The scattering length of the potential (2 − r)²e^(−r) in the s wave, bounded by its Born series

In the continuum in three dimensions, H = −∇² + g v(r) (ħ = 1, mass ½), with v(r) = (2 − r)²e^(−r). At zero energy and ℓ = 0 the radial function R approaches 1 − a/r. How tightly do N Born terms confine a at g = −0.72 and g = 10, and what changes with v multiplied by e^(−r)?

Bounds are rounded outwards (lower ones down, upper ones up), as is the limit on the eigenvalues x, but coefficients in formulas go to the nearest. Percentages, except shares of μ, come from the printed numbers.

Expand r R = Σ(−g)ⁿfₙ from the free solution f₀ = r. Later orders are bounded and solve −fₙ₊₁″ = v fₙ with fₙ₊₁(0) = 0. Then a = m₀g − m₁g² + m₂g³ − …, with mₙ = fₙ₊₁(∞).

v f₀ = (4r − 4r² + r³)e^(−r)
f₁ = 8 − (8 + 6r + 2r² + r³)e^(−r)
m₀ = 8
v f₁ = (32 − 32r + 8r²)e^(−r) − (32 − 8r − 8r² + 2r³ − 2r⁴ + r⁵)e^(−2r)
f₂ = 77/8 − (16 + 8r²)e^(−r) + (51/8 − 3r/8 + 5r²/2 + 9r³/4 + 3r⁴/4 + r⁵/4)e^(−2r)
m₁ = 77/8 = 9.625
v f₂ = (77/2 − 77r/2 + 77r²/8)e^(−r) − (64 − 64r + 48r² − 32r³ + 8r⁴)e^(−2r) + (51/2 − 27r + 143r²/8 − 11r³/8 − 7r⁴/2 + r⁵/4 − r⁶/4 + r⁷/4)e^(−3r)
f₃ = 26458/2187 − (77/4 + 77r²/8)e^(−r) + (9 − 4r + 6r² + 2r⁴)e^(−2r) − (16165/8748 − 2869r/2916 + 961r²/648 − 113r³/1944 + 47r⁴/162 + 11r⁵/36 + 11r⁶/108 + r⁷/36)e^(−3r)
m₂ = 26458/2187 ≈ 12.09785
m₃ ≈ 15.30570, m₄ ≈ 19.39259, m₅ ≈ 24.58011, m₆ ≈ 31.15853

These are moments of a positive measure μ on the eigenvalues x of the Birman–Schwinger kernel K = √v (−∇²)⁻¹ √v, and a = ∫ g dμ/(1 + gx). Here Tr K = 2 and Tr K² = 7/4 = 1.75, which exceeds each x², so 0 < x < 1/0.75. For g > −0.75, Jensen's inequality for dμ shows that 8g/(1 + 77g/64) is below a for repulsion and above it for attraction. For x dμ it gives a ≤ 8g − (77g²/8)/(1 + 211664g/168399). For (1 − 0.75x)dμ, whose mean is (m₁ − 0.75m₂)/(m₀ − 0.75m₁) = 12868/18225, it gives a ≥ (151875g/91456)/(1 + 12868g/18225) + (579773g/91456)/(1 + 4g/3). With m₀m₂ − m₁² = 579773/139968, m₀m₃ − m₁m₂ ≈ 6.0038 and m₁m₃ − m₂² ≈ 0.95939, the two-point Gauss rule sharpens the first formula to (8g + 1.97044g²)/(1 + 1.44943g + 0.231614g²). Decimals are shown rounded, while these formulas, the Born sums and the bounds use unrounded ones. The tables use such rules for N moments, fixing nodes at the ends of the range as needed (Radau, Lobatto), and gaps are relative to a as found by direct integration.

At g = −0.72 the sector has no bound state, since 0.72 < 0.75:
N | Born sum | lower | upper | gap
1 | −5.760 | −144.0 | −5.7 | 222%
2 | −10.75 | −130.5 | −43.0 | 140%
3 | −15.27 | −116.6 | −58.2 | 94%
4 | −19.38 | −94.9 | −61.95 | 53%
5 | −23.13 | −69.2 | −62.324 | 11%
6 | −26.55 | −63.24 | −62.3666 | 1.4%
7 | −29.68 | −62.393 | −62.367733 | 0.041%
Direct integration (uncertified) gives −62.367760, so the four-term sum misses by 69% and the Gauss rule by 0.67%.

At g = 10 the series diverges, its radius being below m₀/m₁ ≈ 0.8312:
N | Born sum | lower | upper | gap
1 | 80.00 | 5.58 | 80.0 | 999%
2 | −882.5 | 6.13 | 12.85 | 90%
3 | 11220 | 6.48 | 9.07 | 35%
4 | −141800 | 7.16 | 8.65 | 20%
5 | 1797000 | 7.21 | 7.67 | 6.2%
6 | −2.278×10⁷ | 7.421 | 7.64 | 2.9%
7 | 2.888×10⁸ | 7.424 | 7.4558 | 0.43%
Direct integration (uncertified) gives 7.4489, so the upper bound has 81% of the slack at N = 4.

With v multiplied by e^(−r):
v f₀ = (4r − 4r² + r³)e^(−2r)
f₁ = 1/4 − (1/4 + r/8 − r²/4 + r³/4)e^(−2r)
m₀ = 1/4 = 0.25
v f₁ = (1 − r + r²/4)e^(−2r) − (1 − r/2 − 5r²/4 + 17r³/8 − 5r⁴/4 + r⁵/4)e^(−4r)
f₂ = 213/4096 − (3/32 − r/8 + r²/16)e^(−2r) + (171/4096 − 83r/2048 + r²/256 + 9r³/256 − 5r⁴/128 + r⁵/64)e^(−4r)
m₁ = 213/4096 ≈ 0.05200195
v f₂ = (213/1024 − 213r/1024 + 213r²/4096)e^(−2r) − (3/8 − 7r/8 + 27r²/32 − 3r³/8 + r⁴/16)e^(−4r) + (171/1024 − 337r/1024 + 899r²/4096 + 173r³/2048 − 75r⁴/256 + 65r⁵/256 − 13r⁶/128 + r⁷/64)e^(−6r)
f₃ = 117485/8957952 − (639/32768 − 213r/8192 + 213r²/16384)e^(−2r) + (73/8192 − 23r/1024 + 27r²/1024 − r³/64 + r⁴/256)e^(−4r) − (180991/71663616 − 65629r/11943936 + 6725r²/1327104 − 3209r³/1990656 − 145r⁴/82944 + 3r⁵/1024 − 25r⁶/13824 + r⁷/2304)e^(−6r)
m₂ = 117485/8957952 ≈ 0.01311516
m₃ ≈ 0.003371827
Now Tr K = 3/8 = 0.375 and Tr K² = 71/1024 ≈ 0.069336, so 0 < x < 1/3.7. For g > −3.7, 0.0741509g/(1 + 0.0603522g) + 0.175849g/(1 + 10g/37) ≤ a ≤ g/4 − (213g²/4096)/(1 + 117485g/465831). At g = −0.72 that is −0.213016 ≤ a ≤ −0.212939, around the integrated −0.21296568, a gap of 0.036% instead of 94%. The Gauss rule (g/4 + 0.0180233g²)/(1 + 0.280101g + 0.00580255g²) gives a ≤ −0.21296543. Numerically, the largest x is 1/3.877 instead of 1/0.7888, and its share of μ 79% instead of 94%.